Entropy of the five-colouring problem on a two-dimensional net with coordination 4, 6 and 7

The infinite net has sites A, B, C and D in each cell (x,y). The bonds are A–B, A–C, A–C(−1,0), A–C(0,−1), A–C(−1,−1), A–D, A–D(0,−1), B–C, B–D, B–D(1,−1), C–D, C–D(1,0) and their translates, where a bare letter means cell 0. Each site has one of the colours a, b, c, d, e, and δᵢⱼ is 1 for equal colours and 0 otherwise. The Boltzmann weight has a factor (1 − δᵢⱼ) for each bond. Z sums these weights on a box of N sites with free boundaries. Bound p = lim (ln Z)/N, the entropy per site.

Bounds are rounded outwards (lower ones down, upper ones up). Gaps and percentages come from the printed numbers.

Give the states a, b, c, d, e independent probabilities (0, 0, 0, 1/2, 1/2) on A; (0, 1, 0, 0, 0) on B; (0, 0, 1, 0, 0) on C; (1, 0, 0, 0, 0) on D, which breaks no exclusion. No state has an entropy above p, so p ≥ 0.1732.

Order the sites by y, then x, then letter, and write the weight as a product of one factor W per site, which depends on that site and on a few earlier ones, its shield. Summing over the last site turns its W into a number R(shield), and so on backwards, so each site multiplies Z by between min R and max R. Moving a positive factor from some sites in one W to their translates in another leaves p unchanged, and can make R more even. Each site is numbered 0, and its shield 1, 2, … is the first k of its list, but always includes those before the semicolon, with which it interacts.
A: C(−1,0), D(0,−1), C(0,−1), C(−1,−1); D(1,−1), C(1,−1), D(2,−1), C(−2,0)
B: A, D(1,−1); C(−1,0), C(1,−1), C(0,−1), D(2,−1), C(−2,0), D(−1,0)
C: B, A; C(−1,0), C(1,−1), C(0,−1), D(1,−1), D(2,−1), C(2,−1)
D: C, B, A, C(−1,0); C(−2,0), D(−1,0), C(−3,0), D(−2,0)
Shield states are listed up to permuting the colours. States that break an exclusion within the shield cannot occur, and are left out.

With nothing moved, only the sites that interact with site 0 matter.
A: With the exclusion already obeyed on 2–3 and 2–4, W = (1 − δ₀₁)(1 − δ₀₂)(1 − δ₀₃)(1 − δ₀₄), so R(aabb) = R(abaa) = 3, R(abcd) = 1, and otherwise R = 2.
B: W = (1 − δ₀₁)(1 − δ₀₂), so R(aa) = 4, R(ab) = 3.
C: With the exclusion already obeyed on 1–2, W = (1 − δ₀₁)(1 − δ₀₂), and R = 3 always.
D: With the exclusion already obeyed on 1–2, 1–3, 2–3 and 3–4, W = (1 − δ₀₁)(1 − δ₀₂)(1 − δ₀₃)(1 − δ₀₄), so R(abca) = R(abcb) = 2, R(abcd) = 1.
Hence 1 × 3 × 3 × 1 ≤ e^(4p) ≤ 3 × 4 × 3 × 2, and 0.549 ≤ p ≤ 1.070.

At k = 3, move factors from 3,4 of A to 0,3 of C; 1,3 of C to 0,3 of B; 2,4 of D to 0,3 of B and 1,4 of D to 0,3 of C.
A: With the exclusion already obeyed on 2–3 and 2–4, W = (1 − δ₀₁)(1 − δ₀₂)(1 − δ₀₃)(1 − δ₀₄) · (1/2)^δ₃₄, so R(aabb) = R(abaa) = 3×1/2 = 3/2, R(aabc) = R(abac) = R(abca) = 2, R(abcc) = R(abcd) = 2×1/2 = 1.
B: With the exclusion already obeyed on 1–3, W = (1 − δ₀₁)(1 − δ₀₂), so R(aab) = 4, R(abb) = R(abc) = 3.
C: With the exclusion already obeyed on 1–2 and 2–3, W = (1 − δ₀₁)(1 − δ₀₂) · 2^(2δ₀₃ + δ₁₃), and R = 3×2 = 6 always.
D: With the exclusion already obeyed on 1–2, 1–3, 2–3 and 3–4, W = (1 − δ₀₁)(1 − δ₀₂)(1 − δ₀₃)(1 − δ₀₄) · (1/2)^(δ₁₄ + δ₂₄), and R = 2×1/2 = 1 always.
Hence 1 × 3 × 6 × 1 ≤ e^(4p) ≤ 2 × 4 × 6 × 1, and 0.722 ≤ p ≤ 0.968.

Next, arbitrary moved factors are optimized for each side separately, the lower one by a local search. The upper bound is then the Markov entropy decomposition, which replaces the entropy per site by that of a site given its shield. Gaps are relative to Δ ≈ 0.833, the midpoint of the best bounds.
k | shield states | p ≥ | p ≤ | gap/Δ | time
2 | 13 | 0.561 | 1.070 | 61% | 0.4 s
3 | 15 | 0.724 | 0.935 | 25% | 0.4 s
4 | 24 | 0.727 | 0.935 | 25% | 0.6 s
5 | 68 | 0.747 | 0.899 | 18% | 7 s
6 | 194 | 0.805 | 0.861 | 6.7% | 0.2 s
7 | 799 | 0.811 | 0.855 | 5.3% | 0.5 s
8 | 2,962 | 0.816 | 0.850 | 4.1% | 2 s

The Bethe approximation, 0.9400, lies 11% of Δ above the best upper bound. At k = 6, the upper bound is 1.070 with nothing moved, no better with one-site factors, 0.883 with pairs, 0.870 with triples and 0.861 with four-site factors, as with all factors.